Exactly solvable pieces for the spin-1/2 Heisenberg model on the pendant-spin maple-leaf lattice, J = (1, 1, 1, 1)

Spins 1/2 sit on the infinite maple-leaf lattice with one extra site hanging from every site. Its 2D cell has twelve sites (A1 to A6, B1 to B6), and A6(0,−1) is A6 shifted by (0,−1) cells. Each cell's 21 bonds form four symmetry classes:
class 1, J₁ = 1: A1–A2, A1–A5, A2–A5, A3–A4, A3–A6, A4–A6 (making triangles)
class 2, J₂ = 1: A1–A6(0,−1), A2–A3, A4–A5(−1,0) (making dimers)
class 3, J₃ = 1: A1–A3(0,−1), A1–A4(1,0), A2–A4, A2–A6(0,−1), A3–A5, A5–A6(1,0) (making hexagons)
class 4, J₄ = 1: A1–B1, A2–B4, A3–B5, A4–B3, A5–B6, A6–B2 (to the pendant sites, making dimers)
H = Σ J Sᵢ·Sⱼ counts each bond once, with ħ = 1. Bound the ground-state energy per site, e.

Decimal bounds are rounded outwards (lower ones down, upper ones up). Gaps and percentages come from the printed numbers.

Let cₖ be the mean of ⟨S·S⟩ over class k. The classes have 1/2, 1/4, 1/2 and 1/2 bonds per site, so e = (1/2)c₁ + (1/4)c₂ + (1/2)c₃ + (1/2)c₄. An operator inequality on a small piece, averaged over its symmetry copies, constrains c₁, c₂, c₃ and c₄ in any state. Minimizing e under such constraints gives a lower bound. A piece's sites are numbered as listed, and a sum of spins shares its letter with its quantum number.

Single bonds allow −3/4 ≤ c₁, c₂, c₃, c₄ ≤ 1/4, so e ≥ −21/16, with the optimum c = (−3/4, −3/4, −3/4, −3/4).

Stars.
(a) On the three-arm star {A1, B1, A3(0,−1), A4(1,0)}, K = S₂+S₃+S₄ and T = S₁+K give S₁·K = (1/2)T(T+1) − (1/2)K(K+1) − 3/8, with minimum −5/4 at (K, T) = (3/2, 1) (next −3/4 at (1/2, 0), then 1/4 at (1/2, 1)). Its bonds 1–3, 1–4 (class 3) and 1–2 (class 4) give 2c₃ + c₄ ≥ −5/4, which the last optimum's −9/4 violates.
(b) On the four-arm star {A1, A2, A5, B1, A6(0,−1)}, K = S₂+S₃+S₄+S₅ and T = S₁+K give S₁·K = (1/2)T(T+1) − (1/2)K(K+1) − 3/8, with minimum −3/2 at (K, T) = (2, 3/2) (next −1 at (1, 1/2), then 0 at (0, 1/2)). Its bonds 1–2, 1–3 (class 1), 1–5 (class 2) and 1–4 (class 4) give 2c₁ + c₂ + c₄ ≥ −3/2, which the last optimum's −3 violates.
By (a) and (b), e = (1/4)(2c₃ + c₄) + (1/4)(2c₁ + c₂ + c₄) ≥ −5/16 − 3/8 = −11/16, now at c = (−1/4, −1/4, −1/4, −3/4).

Simplices.
(c) On the triangle {A1, A2, A6(0,−1)}, T = S₁+S₂+S₃ gives S₁·S₂ + S₁·S₃ + S₂·S₃ = (1/2)T(T+1) − 9/8, with minimum −3/4 at T = 1/2 (next 3/4 at 3/2). Its bonds 1–2 (class 1), 1–3 (class 2) and 2–3 (class 3) give c₁ + c₂ + c₃ ≥ −3/4, which the last optimum's −3/4 just meets.
They gain nothing, as c = (−1/4, −1/4, −1/4, −3/4) still satisfies both inequalities kept for these pieces. The other is 3c₁ ≥ −3/4, from equal weights on the triangle {A1, A2, A5}.

Complete multipartite pieces.
(d) On the square {A1, A2, A5, A6(0,−1)} (opposite corners first), K = S₁+S₂, L = S₃+S₄ and T = K+L give K·L = (1/2)T(T+1) − (1/2)L(L+1) − (1/2)K(K+1), with minimum −2 at (K, L, T) = (1, 1, 0) (next −1 at (1, 1, 1)). Its bonds 1–3, 2–3 (class 1), 1–4 (class 2) and 2–4 (class 3) give 2c₁ + c₂ + c₃ ≥ −2, which the last optimum's −1 satisfies.
They gain nothing, as c = (−1/4, −1/4, −1/4, −3/4) still satisfies both inequalities kept for these pieces. The other is 2c₁ + 2c₃ ≥ −2, from equal weights on the square {A1, A6(1,0), A5, A4(1,0)} (opposite corners first).

Pieces with weighted inner bonds.
(e) On the tailed triangle {A1, B1, A5, A4(1,0)}, K = S₃+S₄, L = S₂+K and T = S₁+L give 2S₁·L + S₃·S₄ = T(T+1) − L(L+1) + (1/2)K(K+1) − 3/2, with minimum −9/4 at (K, L, T) = (0, 1/2, 0) and (1, 3/2, 1) (next −5/4 at (1, 1/2, 0)). Its bonds 1–3 (class 1), 3–4 (class 2), 1–4 (class 3) and 1–2 (class 4), counted with their weights, give 2c₁ + c₂ + 2c₃ + 2c₄ ≥ −9/4, which the last optimum's −11/4 violates.
By (e), e = (1/4)(2c₁ + c₂ + 2c₃ + 2c₄) ≥ −9/16, now at c = (−5/28, −5/28, −5/28, −19/28).

Trial states give upper bounds.
Point the spins in a plane, with A1 at 0°, A2 at 120°, A3 at 30°, A4 at 270°, A5 at 240°, A6 at 150°, B1 at 180°, B2 at 330°, B3 at 90°, B4 at 300°, B5 at 210°, B6 at 60°, and turn them by 240° and 240° per cell along the two axes. Then c₁ = (1/4)cos 120°, c₂ = (1/4)cos 90°, c₃ = (1/4)cos 150° and c₄ = (1/4)cos 180°, so e ≤ −0.2957.
Put A4, A5, B1, B2, B4 and B5 down and A1, A2, A3, A6, B3 and B6 up, reversing with each step along the second axis. Then 4 of 6, 1 of 3, 6 of 6 and 6 of 6 bonds are antiparallel, so c = (−1/12, 1/12, −1/4, −1/4) and e ≤ −13/48 < −0.2708.
On each antiparallel bond, with i up and j down, now apply exp(−2iθ SˣᵢSʸⱼ), and write s = sin θ, u = cos θ. These gates commute, and a partner of spin S shortens a site's mean spin by u^(2S). Summing 2S over a site's partners gives m = 5 (A1, A4, A5, A6), 4 (A2, A3) and 1 (B1, B2, B3, B4, B5, B6). With g = uᵐ⁻¹, a gated bond's ⟨S·S⟩ is multiplied by gᵢgⱼ + s(gᵢ + gⱼ), and any other's by u^(2S) for each partner that its ends don't share:
  c₁ = (1/12)u⁵ − (1/12)u⁷ − (1/12)u⁸ − (1/12)su³ − (1/4)su⁴
  c₂ = (1/12)u⁴ + (1/12)u⁶ − (1/12)u⁸ − (1/6)su⁴
  c₃ = −(1/6)u⁷ − (1/12)u⁸ − (1/6)su³ − (1/3)su⁴
  c₄ = −(1/12)u³ − (1/6)u⁴ − (1/4)s − (1/12)su³ − (1/6)su⁴
At s = 0.31, c ≈ (−0.1349, 0.0318, −0.3015, −0.3497) and e ≤ −0.3851.
Or isolate the bonds {A1, B1}, {A2, B4}, {A3, B5}, {A4, B3}, {A5, B6} and {A6, B2}, repeated in every cell. Rotation-averaged ground states make all other bonds vanish. So e ≤ (−6 × 3/4)/12 = −3/8 = −0.375.

Each row keeps the pieces above it, except in the last column. Gaps run from the exact fractions above to the −0.3851 of the gated state, relative to its magnitude.
pieces added | inequalities kept for these pieces (the strongest for each left side) | e ≥ | gap | e ≥ from these and single bonds
single bonds | 8 | −1.3125 | 241% | −1.3125
stars | 28 | −0.6875 | 79% | −0.6875
simplices | 2 | −0.6875 | 79% | −0.8125
complete multipartite pieces | 2 | −0.6875 | 79% | −1.0625
pieces with weighted inner bonds | 109 | −0.5625 | 46% | −0.5625
The last column also rests on:
  for simplices, e = (1/4)(−c₂) + (1/2)c₄ + (1/2)(c₁ + c₂ + c₃) ≥ −1/16 − 3/8 − 3/8 = −13/16
  for complete multipartite pieces, e = (1/4)c₃ + (1/2)c₄ + (1/4)(2c₁ + c₂ + c₃) ≥ −3/16 − 3/8 − 1/2 = −17/16
Of the inequalities kept in all rows together, 134 aren't printed above, as no bound in the table needs them.

So −0.5625 ≤ e ≤ −0.3851. With e ≤ −0.3851, single bonds and the lettered inequalities force c₃ ≥ −0.678; c₄ ≤ 0.105.

Varying J₂ alone also uses:
  5c₁ + 2c₄ ≥ −9/4, from weights 2 (1–2, 1–3, 1–4) and 1 (3–4) on the tailed triangle {A1, B1, A2, A5}
  c₁ + 2c₂ + 2c₃ + 2c₄ ≥ −9/4, from weights 2 (1–2, 1–3, 1–4) and 1 (3–4) on the tailed triangle {A1, B1, A3(0,−1), A6(0,−1)}
  7c₁ + 3c₂ + c₃ + 3c₄ ≥ −4, from weights 3 (1–2, 1–3, 1–4, 1–5) and 1 (3–4, 3–5) on the 5-site piece {A1, B1, A2, A5, A6(0,−1)}
  4c₁ + 3c₂ + 4c₃ + 3c₄ ≥ −4, from weights 3 (1–2, 1–3, 1–4, 1–5) and 1 (3–4, 3–5) on the 5-site piece {A1, B1, A6(0,−1), A2, A3(0,−1)}
The bound is then a broken line:
J₂ | optimal c | e ≥
0 to 1 | (−3/20, 1/20, −1/4, −3/4) | −23/40 + (1/80)J₂
1 to 2 | (−5/28, −5/28, −5/28, −19/28) | −29/56 − (5/112)J₂